Six strictly correlated electrons in an exponential cloud with a dome-shaped core

In continuous three-dimensional space, six electrons have a density ρ that is the sum of a part ∝ (1 − r²/4) for r < 2, holding 2, and a part ∝ exp(−r), holding 4. Pairs at distance d repel with w = 1/d. V is the least mean repulsion of any plan, a joint distribution of the 6 positions with density ρ.

Bounds on V are rounded outwards (lower ones down, upper ones up), and percentages come from the printed numbers unless stated otherwise. Each ⟨1/r⟩_k is rounded up.

A simple plan puts electron k in the k-th concentric shell of unit charge, in a random direction. By Newton's theorem it sees the inner ones as central charges, so V ≤ Σ(k − 1)⟨1/r⟩_k ≤ 1·0.799 + 2·0.619 + 3·0.460 + 4·0.312 + 5·0.196 ≤ 5.65.

Upper bounds. The mean number N(r) within r is 1, 2, … at r = 1.07, 1.44, 1.82, 2.67, 3.92. Cut ρ into 2400 thin shells of equal weight, deal them into 400 equally likely configurations, optimize each one's angles and rotate it at random. Placing electrons at N(r) = t, 1 + t, 2 + t, … for 0 < t < 1 gives V ≤ 4.5988, the zigzag t, 2 − t, 2 + t, 4 − t, 4 + t, … gives 4.5546, and annealing the deal gives 4.5510 (5 s).

Lower bounds. Suppose w ≥ g = u(r) + u(r′) + Σ_{l≤L} K_l(r, r′) P_l(cos θ) at all radii and mutual angles θ, where each kernel K_l is positive semidefinite. Summed over all pairs and self-pairs, its term is a sum of squared multipole moments, which average at least those of ρ (zero for l > 0). So V ≥ 5∫ρu + ½∬ρρK₀ − ½Σ∫ρK_l(r, r). A semidefinite program finds g in 18 radial splines, and interval arithmetic checks it everywhere, lowering it slightly where needed. Gaps to the best plan are relative to its repulsion:
L | unknowns | V ≥ | gap | time | g at r = r′ = 1.8
0 | 171 | 3.7332 | 18% | 6 s | 0.276
1 | 342 | 4.5026 | 1.1% | 8 s | 0.384 + 0.138 cos θ
2 | 513 | 4.5352 | 0.35% | 9 s | 0.407 + 0.170 cos θ + 0.037 P₂
3 | 684 | no gain | 0.35% | 9 s | 0.407 + 0.170 cos θ + 0.038 P₂
4 | 855 | 4.5355 | 0.34% | 13 s | 0.407 + 0.170 cos θ + 0.038 P₂
Terms of g under 0.0005 in size are left out.

So 4.5355 ≤ V ≤ 4.5510. What follows is uncertified. In the best plan, multipole fluctuations account for 3% of the unrounded gap (l = 0), 10% (l = 1), 9% (l = 2) and 4% (l = 4). The rest is any other l, w − g on the plan's pairs, and discretization.

The bound's derivative approximates the Kantorovich potential v = δV/δρ; a trap −v would balance the repulsion. The last three columns are averages over the best plan, for an electron at r and for the count within r:
r | N(r) | ρ | v − v(6.3) | r² × outward force | distance to nearest neighbour | count's variance
0.58 | 0.20 | 0.23 | 1.73 | 0.13 | 2.0 | 0.16
0.87 | 0.60 | 0.19 | 1.61 | 0.37 | 1.9 | 0.24
1.1 | 1.08 | 0.16 | 1.49 | 0.63 | 1.9 | 0.10
1.3 | 1.60 | 0.13 | 1.39 | 0.89 | 2.0 | 0.42
1.5 | 2.16 | 0.10 | 1.28 | 1.17 | 2.0 | 0.78
1.7 | 2.71 | 0.070 | 1.18 | 1.46 | 2.1 | 0.36
2 | 3.29 | 0.022 | 1.03 | 1.86 | 2.2 | 0.26
2.5 | 3.82 | 0.013 | 0.820 | 2.45 | 2.7 | 0.21
3 | 4.31 | 0.0079 | 0.640 | 2.93 | 3.0 | 0.21
3.7 | 4.86 | 0.0039 | 0.440 | 3.48 | 3.4 | 0.12
4.7 | 5.39 | 0.0014 | 0.227 | 4.00 | 4.3 | 0.24
6.3 | 5.80 | 0.00029 | 0 | 4.43 | 5.8 | 0.16

How closely the rounded series for g follow w at r = r′ = 1.8:
θ | w | L = 1 | L = 2 | L = 4
15° | 2.128 | 0.517 | 0.604 | 0.605
30° | 1.073 | 0.504 | 0.577 | 0.578
45° | 0.726 | 0.482 | 0.536 | 0.537
60° | 0.556 | 0.453 | 0.487 | 0.487
75° | 0.456 | 0.420 | 0.436 | 0.436
90° | 0.393 | 0.384 | 0.389 | 0.388
105° | 0.350 | 0.348 | 0.348 | 0.348
120° | 0.321 | 0.315 | 0.317 | 0.317
150° | 0.288 | 0.264 | 0.283 | 0.284
180° | 0.278 | 0.246 | 0.274 | 0.275

Each program's dual is a relaxed pair distribution. In any plan 6 + 2⟨Σ_{i<j} P_l(cos θ)⟩ is a mean square, but these distributions need to keep it nonnegative only for l ≤ L:
l | L = 1 | L = 2 | L = 4 | plan
1 | 0.4 | 0.4 | 0.3 | 0.6
2 | −4 | 1.3 | 1.3 | 1.0
3 | 12 | 7 | 6 | 5
4 | 9 | 12 | 12 | 10
5 | 2.1 | 1.6 | 0.7 | 2.5
6 | 6 | 9 | 8 | 8

Some of the plan's configurations, as radii and angles from the outermost, with their repulsion before rounding:
4.0 at 0°, 3.2 at 96°, 1.9 at 85°, 1.8 at 84°, 1.7 at 179°, 0.45 at 50°: repulsion 4.69
4.6 at 0°, 3.5 at 102°, 2.0 at 84°, 1.5 at 177°, 1.5 at 80°, 0.67 at 53°: repulsion 4.62
4.5 at 0°, 3.6 at 103°, 2.1 at 85°, 1.6 at 174°, 1.3 at 79°, 0.81 at 59°: repulsion 4.62
5.9 at 0°, 3.1 at 103°, 2.4 at 89°, 1.3 at 71°, 1.3 at 177°, 0.93 at 54°: repulsion 4.51
7.1 at 0°, 2.7 at 100°, 2.7 at 100°, 1.4 at 67°, 1.0 at 48°, 1.0 at 180°: repulsion 4.40